Completing the square for Li₂He₂H¹⁰⁺ as an evenly spaced chain

Nuclei 1–5, of charges 3, 2, 1, 2, 3, are fixed on the z axis at 0, 0.5, 1, 1.5 and 2. An electron in ℝ³, at distances r₁, …, r₅ from them, has H = −½Δ − 3/r₁ − 2/r₂ − 1/r₃ − 2/r₄ − 3/r₅ in atomic units. We bound its ground energy E from below by an inequality that holds point by point.

Bounds are rounded outwards (lower ones down, upper ones up). Gaps, and the percentages of them closed, come from the printed numbers.

For any real vector field F, ‖∇ψ + Fψ‖² ≥ 0 shows that E is at least the infimum of W = V + ½div F − ½|F|², V being H's potential. With unit vectors uᵢ pointing away from the nuclei, div uᵢ = 2/rᵢ. So F = 3u₁ + 2u₂ + u₃ + 2u₄ + 3u₅ cancels V exactly, but reaches |F| = 11 far away and proves only E ≥ −60.5.

The point group D∞h makes the sites within {1,5} and {2,4} equivalent. The distances are
site | to 1 | to 2 | to 3 | to 4 | to 5
1 | 0 | 0.5 | 1 | 1.5 | 2
2 | 0.5 | 0 | 0.5 | 1 | 1.5
3 | 1 | 0.5 | 0 | 0.5 | 1

Keep those cusps but let F = Σ fᵢuᵢ weaken with tᵢ = rᵢ/(rᵢ + 0.8). Then V + ½div F = Σ [(fᵢ − Zᵢ)/rᵢ + ½uᵢ·∇fᵢ], Zᵢ being the charges. Tuning the coefficients, and then searching among round ones nearby, gives
f₁ = 3 − 2.5t₁² + 4.5t₁t₂ − 6t₁t₃ − t₁t₄ + 2.5t₁t₅,
f₂ = 2 − 4.5t₂ + 0.5t₂² + 5t₂t₁ + t₂t₃ + 3t₂t₄ + 2.5t₂t₅,
f₃ = 1 − 6.5t₃ − 3.5t₃² − 2.5t₃(t₁+t₅) − 0.5t₃(t₂+t₄),
and the others by symmetry. Far away every t is 1, so Σ fᵢ = 2×0.5 + 2×9.5 + (−15) = 5 and W = −12.5. At some nearer points, in floating point, with W from the two rounded columns before it:
point | all tᵢ | all fᵢ | V + ½div F | ½F² | W
midway 1–2 | 0.24 0.24 0.48 0.61 0.69 | 2.69 2.20 −4.29 2.63 1.96 | −11.187 | 0.018 | −11.205
midway 2–3 | 0.48 0.24 0.24 0.48 0.61 | 2.75 2.30 −1.48 2.46 3.12 | −11.588 | 0.447 | −12.035
0.8 beyond 1, seen from the centroid | 0.50 0.62 0.69 0.74 0.78 | 2.29 3.96 −7.86 4.64 1.34 | −3.630 | 9.596 | −13.226
0.8 beyond 2, seen from the centroid | 0.27 0.50 0.62 0.69 0.74 | 2.73 2.83 −6.30 3.63 1.31 | −5.009 | 8.843 | −13.852
At a nucleus W stays finite, but can depend on the direction of approach: −13.57 ± 0.27 at 1, −13.89 ± 0.18 at 2 and −14.21 at 3. The lowest value that a search finds is −14.222, at the distances 1.6, 1.1, 0.68, 0.40, 0.60 from the nuclei. Points prove nothing between them, so interval arithmetic covers space, up to symmetry, with about 5000 boxes, and proves W ≥ −14.23 in all of them and beyond. Hence E ≥ −14.23.

W is concave in the coefficients, so tuning them is a convex problem. The proved floors below come from unrounded coefficients, tuned with a penalty on their size and a margin far away to spare boxes; the last column is the optimum without those, on sample points and uncertified. If ten million boxes give no proof, the penalty is raised, and the table counts only the last try. Gaps are measured from the top of −13.702 ≤ E ≤ −13.686, which 20 Sturmian shells give in 0.2 s.
terms in fᵢ | coefficients | E ≥ | gap/(−E) | boxes | time | optimum
tᵢ | 3 | −17.3 | 26% | 1000 | 0.2 s | −17.3
up to tᵢ² | 6 | −15.2 | 11% | 10000 | 0.3 s | −15.1
up to tᵢ⁴ | 12 | −14.61 | 6.8% | 90000 | 0.5 s | −14.54
up to tᵢ², tᵢtⱼ | 16 | −13.84 | 1.1% | 100000 | 0.9 s | −13.79
up to tᵢ³, tᵢtⱼ | 19 | −13.788 | 0.75% | 100000 | 1.0 s | −13.747
up to tᵢ⁴, tᵢtⱼ, tᵢ²tⱼ, tᵢtⱼ² | 42 | −13.733 | 0.34% | 100000 | 2.6 s | −13.705

From the optimum −15.1, two more powers of tᵢ close 40% of the gap, and the products tᵢtⱼ instead close 93%. Leaving out one product and its symmetric partners lowers the optimum −13.79 to −13.91 for t₁t₂ (0.5 apart), −13.88 for t₂t₃ (0.5 apart), −13.83 for t₁t₃ (1 apart) and −13.82 for t₁t₄ (1.5 apart), but widens the fourth row's optimal gap by under a fifth for t₁t₅ (2 apart) or t₂t₄ (1 apart).